# Squares built from the electrons' equations of motion: one B–C π bond and one C–C π bond of the molecule B=C=C=C=C

The molecule C₄H₃B (SMILES B=C=C=C=C, with its heavy atoms numbered from the left). Bond lengths in Å: B–C2 1.36; C3–C4 1.27. We keep 4 electrons in 4 atom-centred combinations of RHF/6-31G orbitals, and freeze the other 28. They are 1 = p(B), 2 = p(C2), 3 = p(C3), 4 = p(C4). Only the Coulomb integrals (pp|qq) are kept, and the mean field of the others is included in h.

H = Σ h_pq E_pq + ½ Σ (pq|rs) (E_pq E_rs − δ_qr E_ps), where E_pq = a†_p↑ a_q↑ + a†_p↓ a_q↓. It is defined by these rounded integrals, in units of 5 millihartree, with h_pq = h_qp and (pq|rs) = (qp|rs) = (rs|pq). Any others are zero.
h11 = −171, h22 = −245, h33 = −257, h44 = −216, h12 = −29, h13 = 5, h23 = −36, h24 = 9, h34 = −39
(11|11) = 99, (11|22) = 63, (11|33) = 37, (11|44) = 26, (22|22) = 130, (22|33) = 69, (22|44) = 39, (33|33) = 130, (33|44) = 70, (44|44) = 127

Proved bounds are rounded outwards, and the gaps between them come from the printed numbers. Means, estimates and other approximate numbers below are rounded one at a time, so a list of them can miss its exact total in the last digit, and one that shows as zero may just be small. The bounds and gains that are used to compare choices come from unrounded coefficients, so a proof with rounded ones can differ from them. Choices that are combined are tuned again together, so their gains do not simply add.

The aim is to bound the lowest energy E of 4 electrons from below, with one pair of squares for each spin orbital. Write a1 = a_1↑, s1↓ = 2 a†_1↓ a_1↓ − 1, z1 = E_11 − 1, T12 = E_12 + E_21 and |A|² = A†A. In these terms,
H = −585 + 4.5 z1 − 9 z2 − 16 z3 − 17.5 z4 − 29 T12 + 5 T13 − 36 T23 + 9 T24 − 39 T34 + 49.5 z1² + 65 z2² + 65 z3² + 63.5 z4² + 63 z1 z2 + 37 z1 z3 + 26 z1 z4 + 69 z2 z3 + 39 z2 z4 + 70 z3 z4

## A trial state

For an upper bound use a Gutzwiller state ψ. Start from the determinant with these molecular orbitals, given as unnormalized combinations of orbitals 1 to 4:
two electrons in each of (−4, 2, 15, 20) and (20, 20, 7, −3)
Expand it in occupations of the original orbitals, and multiply each term by g_p for every doubly occupied p, with g = (0.5, 0.9, 0.9, 0.5).
Summing exactly over its determinants gives, after rounding,
⟨z⟩ ≈ (−0.16, 0.11, 0.05, 0.01), with the variances (0.32, 0.36, 0.36, 0.31)
⟨T12⟩ ≈ 1.68, ⟨T13⟩ ≈ 0.05, ⟨T23⟩ ≈ 0.82, ⟨T24⟩ ≈ −0.18, ⟨T34⟩ ≈ 1.69
and E ≤ −691.94.

## The squares

The commutator [a_p, H] is a sum of hops h_pq a_q, plus a_p times the potential of the other electrons. Take an operator of that form, with adjustable coefficients:
B_p = (φ_p + Δ_p s_p↓) a_p + Σ f_pq a_q, with φ_p = v_p + Σ Λ_pq z_q, and both sums over q ≠ p.
If B_p were exactly [a_p, H − μN], and removing an electron from p and adding one to it each cost a sharp energy w, measured from the chemical potential μ, then w a_p + B_p and w a_p† − B_p† would both annihilate the ground state. Scaling w and B_p together only changes the weight of their squares, so our w needn't be that energy. So let G_p be (|w a_p + B_p|² + |w a_p† − B_p†|²)/4w, plus the same with the spins exchanged. Its terms with six fermion operators cancel, and expanding gives
G_p = w/2 + ½ Σ f_pq (1 − Λ_pq/2w) T_pq + Δ_p (2 z_p² − 1) + (1 + Δ_p/w) φ_p z_p + (Σ f_pq² + Δ_p² + φ_p²)/2w ≥ 0.
We allow an f_pq only where h_pq isn't zero. Then f_pq + f_qp ≈ 2 h_pq would pay for a whole hop, though it is usually best to pay for only part. Each Δ_p takes 2 Δ_p z_p² out of the repulsion, and the constant is least when w² ≈ Σ f_pq² + Δ_p² + v_p². Whatever hopping is left over can still be bounded by filling levels, and whatever repulsion is left over can be dropped, so long as it stays positive.

## Using only each orbital's own repulsion

Begin with every Λ = 0. For charges that add up to zero, the repulsion is at least about 21.2 Σ z², so equal Δ could be at most about 10.6. Tuning all the coefficients numerically, and keeping the best of five attempts after rounding, gives
w1 = 11.6, B1 = (3.6 + 7.1 s1↓) a1 − 9 a2 + 0.1 a3
w2 = 54.2, B2 = (−5.6 + 12 s2↓) a2 − 42.1 a1 − 30.8 a3 + 7.2 a4
w3 = 54.1, B3 = (−3.7 + 8.4 s3↓) a3 + 0.5 a1 − 30.7 a2 − 43.7 a4
w4 = 27.6, B4 = (−2.1 + 15.9 s4↓) a4 + 3.7 a2 − 22.3 a3

Expanded and rounded, without the terms that round to zero, these give
G1 ≈ 4.9 + 5.8 z1 − 4.5 T12 + 0.1 T13 + 14.2 z1²
G2 ≈ 42.3 − 6.8 z2 − 21.1 T12 − 15.4 T23 + 3.6 T24 + 24 z2²
G3 ≈ 45.8 − 4.3 z3 + 0.3 T13 − 15.4 T23 − 21.9 T34 + 16.8 z3²
G4 ≈ 11.8 − 3.3 z4 + 1.9 T24 − 11.2 T34 + 31.8 z4²

What the unrounded G leave is
H − Σ G ≈ −689.8 − 1.3 z1 − 2.2 z2 − 11.7 z3 − 14.2 z4 − 3.5 T12 + 4.7 T13 − 5.3 T23 + 3.6 T24 − 6 T34 + 35.3 z1² + 41 z2² + 48.2 z3² + 31.7 z4² + 63 z1 z2 + 37 z1 z3 + 26 z1 z4 + 69 z2 z3 + 39 z2 z4 + 70 z3 z4
Exact elimination shows that its quadratic part W(z), before rounding, is nonnegative for charges that add up to zero, so we can drop the square W(z − m), with the tuned centre m = (−0.19, 0.08, 0.06, 0.05), which has the same sum as z. With the unrounded coefficients, that leaves a constant of at least −670.47 and a matrix of terms in the E_pq whose eigenvalues, rounded down, are −13.85, −7.09, −7.02 and 7.71. Filling the lowest gives E ≥ −670.47 − 2·13.85 − 2·7.09 = −712.35.

The lower bound is at most 20.41 below the upper bound. Evaluating each nonnegative part in ψ shows where that slack lies.

| part | slack |
| --- | --- |
| G1 | 1.27 |
| G2 | 1.99 |
| G3 | 2.21 |
| G4 | 2.58 |
| the dropped square W(z − m) | 10.73 |
| the one-electron part, above its minimum | 1.63 |

## Adding the other orbitals' charges

The Δ are limited by the patterns of charges on which W nearly vanishes, and it is smallest on about (0.7, −1.0, 1.0, −0.7). These squares make each charge fluctuate, but say nothing about how different charges are correlated, so the bound acts as if they fluctuated together in the cheapest way. A term Λ_pq lets G_p limit the covariance of z_p and z_q, so it should help most where the covariance that the bound assumes is furthest from that in ψ. The table has every pair. The last column is the gain from allowing that pair's two Λ (computed, allowing several squares for each orbital, and not proved).

| pair | covariance that the bound assumes | in ψ | gain |
| --- | --- | --- | --- |
| 1–2 | −0.27 | −0.26 | 2.51 |
| 1–3 | 0.28 | −0.02 | 5.26 |
| 1–4 | −0.20 | −0.04 | 3.82 |
| 2–3 | −0.40 | −0.08 | 5.25 |
| 2–4 | 0.29 | −0.02 | 5.48 |
| 3–4 | −0.30 | −0.26 | 2.63 |

A pair can help with others though not alone, so we start from all those in the table, and leave out each in turn, smallest gain first, if 90% of their combined gain remains. With several squares still allowed, all the pairs in the table would together gain about 7.96, and 2–3 and 2–4 alone give 7.43 of that. Tuning again as before, with just one G for each orbital, gives
w1 = 2, B1 = (0.6 + 1.2 s1↓) a1 − 1.5 a2
w2 = 65.4, B2 = (−10.4 + 22.9 s2↓ + 28 z3 + 19.9 z4) a2 − 49 a1 − 30.2 a3 + 8.4 a4
w3 = 71.6, B3 = (−6 + 16.5 s3↓ + 5.7 z2) a3 + 1.7 a1 − 40.4 a2 − 55.4 a4
w4 = 18.1, B4 = (−1.3 + 10.9 s4↓ − 3.9 z2) a4 + 3.1 a2 − 14 a3

Expanded and rounded, without the terms that round to zero, these give
G1 ≈ 0.8 + z1 − 0.8 T12 + 2.4 z1²
G2 ≈ 40.5 − 14 z2 − 4.5 z3 − 3.2 z4 − 24.5 T12 − 11.9 T23 + 3.6 T24 + 45.8 z2² + 6 z3² + 3 z4² + 37.8 z2 z3 + 26.9 z2 z4 + 8.5 z3 z4
G3 ≈ 54.3 − 0.5 z2 − 7.4 z3 + 0.9 T13 − 19.4 T23 − 27.7 T34 + 0.2 z2² + 33 z3² + 7 z2 z3
G4 ≈ 7.2 + 0.3 z2 − 2.1 z4 + 1.7 T24 − 7 T34 + 0.4 z2² + 21.8 z4² − 6.2 z2 z4

What the unrounded G leave is
H − Σ G ≈ −687.8 + 3.5 z1 + 5.2 z2 − 4.2 z3 − 12.3 z4 − 3.8 T12 + 4.2 T13 − 4.7 T23 + 3.7 T24 − 4.3 T34 + 47.1 z1² + 18.6 z2² + 26 z3² + 38.7 z4² + 63 z1 z2 + 37 z1 z3 + 26 z1 z4 + 24.2 z2 z3 + 18.4 z2 z4 + 61.5 z3 z4
Exact elimination shows that its quadratic part W(z), before rounding, is nonnegative for charges that add up to zero, so we can drop the square W(z − m), with the tuned centre m = (−0.14, 0.01, 0.04, 0.09), which has the same sum as z. With the unrounded coefficients, that leaves a constant of at least −675.12 and a matrix of terms in the E_pq whose eigenvalues, rounded down, are −10.43, −5.71, −5.68 and 8.23. Filling the lowest gives E ≥ −675.12 − 2·10.43 − 2·5.71 = −707.4.

The lower bound is at most 15.46 below the upper bound. Evaluating each nonnegative part in ψ shows where that slack lies.

| part | slack |
| --- | --- |
| G1 | 0.22 |
| G2 | 1.93 |
| G3 | 2.75 |
| G4 | 2.13 |
| the dropped square W(z − m) | 6.94 |
| the one-electron part, above its minimum | 1.49 |

## Result

So −707.40 ≤ E ≤ −691.94 is proved for this Hamiltonian. The window is 15.46 wide (about 77 millihartree). Diagonalizing in floating point gives E ≈ −692.72, which isn't part of the proof.